Glauber dynamics of a lattice gas on the diamond lattice

Every site of the diamond lattice (each site has 4 neighbours) has a particle (●) or none (○). A configuration's weight has a factor 1/3 per bond with both ends occupied and 1/3 per particle. At rate 1 each site is redrawn given the rest. Bound the generator's least nonzero decay rate Δ, for all large periodic systems whose sides are multiples of 6 cells.

All bounds and ranges are rounded outwards (lower limits down, upper ones up). The percentage width comes from the printed bounds.

Dobrushin's bound. A one-site difference between two coupled copies heals at rate 1. It spreads to a neighbour no faster than its influence, the total variation by which it changes that neighbour's law. So Δ ≥ 1 − Σ influence. Throughout, outside neighbours are treated as independent, even if shared or adjacent, which only adds cases. A site's law, as one neighbour (the partner) changes, with one row for each value of its odds:
other neighbours | odds ●:○ without the partner | P(●) if the partner is ●, ○ | influence
●●● | 1:81 | 1/244, 1/82 | 81/10004
●●○ | 1:27 | 1/82, 1/28 | 27/1148
●○○ | 1:9 | 1/28, 1/10 | 9/140
○○○ | 1:3 | 1/10, 1/4 | 3/20
Here 1 − (4·0.15) gives Δ ≥ 2/5.

Pairs. Minus the generator is a sum H of projectors hₓ = 1 − (conditional average over site x), which commute unless adjacent, so H² ≥ H + Σ{h,h′} over bonds. Also {h,h′} ≥ −c(h + h′), with c the two sites' maximal correlation given the rest. The largest distinct values:
their odds without each other | joint weights | c²
1:3, 1:3 | [[1,9], [9,27]] | 54²/(10·36·10·36) = 9/400
So the largest c equals the largest influence, and this gains nothing on Dobrushin.

The coefficient of h may depend on the other sites, which h leaves alone. An exact check shows {h,h′} + ah + a′h′ ≥ 0 with these a, listed by the site's odds without its partner, for partner ●, ○:
1:81 → 0.13, 0.01; 1:27 → 0.17, 0.03; 1:9 → 0.24, 0.06; 1:3 → 0.34, 0.13
Over its bonds, a site's a add up to 4·0.13 = 0.52 amid ●●●●; 0.01 + 3·0.17 = 0.52 amid ●●●○; 2·0.03 + 2·0.24 = 0.54 amid ●●○○; 3·0.06 + 0.34 = 0.52 amid ●○○○; 4·0.13 = 0.52 amid ○○○○. The largest possible sum is 0.54, so Δ ≥ 0.46.

Clusters. A semidefinite program shares the products in H² among the bonds and the connected sets of k sites, so that each set's Σb{h,h′} + Σah is ≥ 0 for every boundary. Then Δ ≥ 1 − Σa, summed over the sets that contain a site.
k | shapes | boundary cases | Δ ≥ (each a constant) | Δ ≥ (each a depends on the neighbours) | unknowns in the latter | seconds
2 | 1 | 10 | 0.399 | 0.496 | 8 | 0.04
3 | 1 | 40 | 0.441 | 0.513 | 27 | 0.1
4 | 2 | 128 | 0.479 | 0.527 | 50 | 1
5 | 3 | 519 | 0.515 | 0.542 | 105 | 30
Without the positive products of non-neighbours, k = 5 gives 0.507.

Upper bound. Δ ≤ ⟨H²⟩/⟨H⟩ for any test function. Take Σεₓuₓ, with u = 1, 0 on ●, ○ and ε alternating in sign. With dₓ = hₓuₓ, the ratio is 1 + 2Σ_bonds Re(ε*ε′)⟨dd′⟩/Σ_sites |ε|²⟨d²⟩. Each average lies between its extremes over all boundary conditions of a surrounding patch:
patch | ⟨d²⟩ | ⟨dd′⟩ | Δ ≤
8 sites (0.01 s) | 0.111 to 0.172 | 0.0112 to 0.0242 | 0.740
10 sites (0.02 s) | 0.112 to 0.167 | 0.0113 to 0.0235 | 0.730
14 sites (0.03 s) | 0.112 to 0.148 | 0.0114 to 0.0218 | 0.692
20 sites (1 s) | 0.113 to 0.137 | 0.0115 to 0.0191 | 0.665
Per cell, the last is 1 + (−8·0.0115)/(2·0.137). So 0.542 ≤ Δ ≤ 0.665, a width of 18% of the upper bound.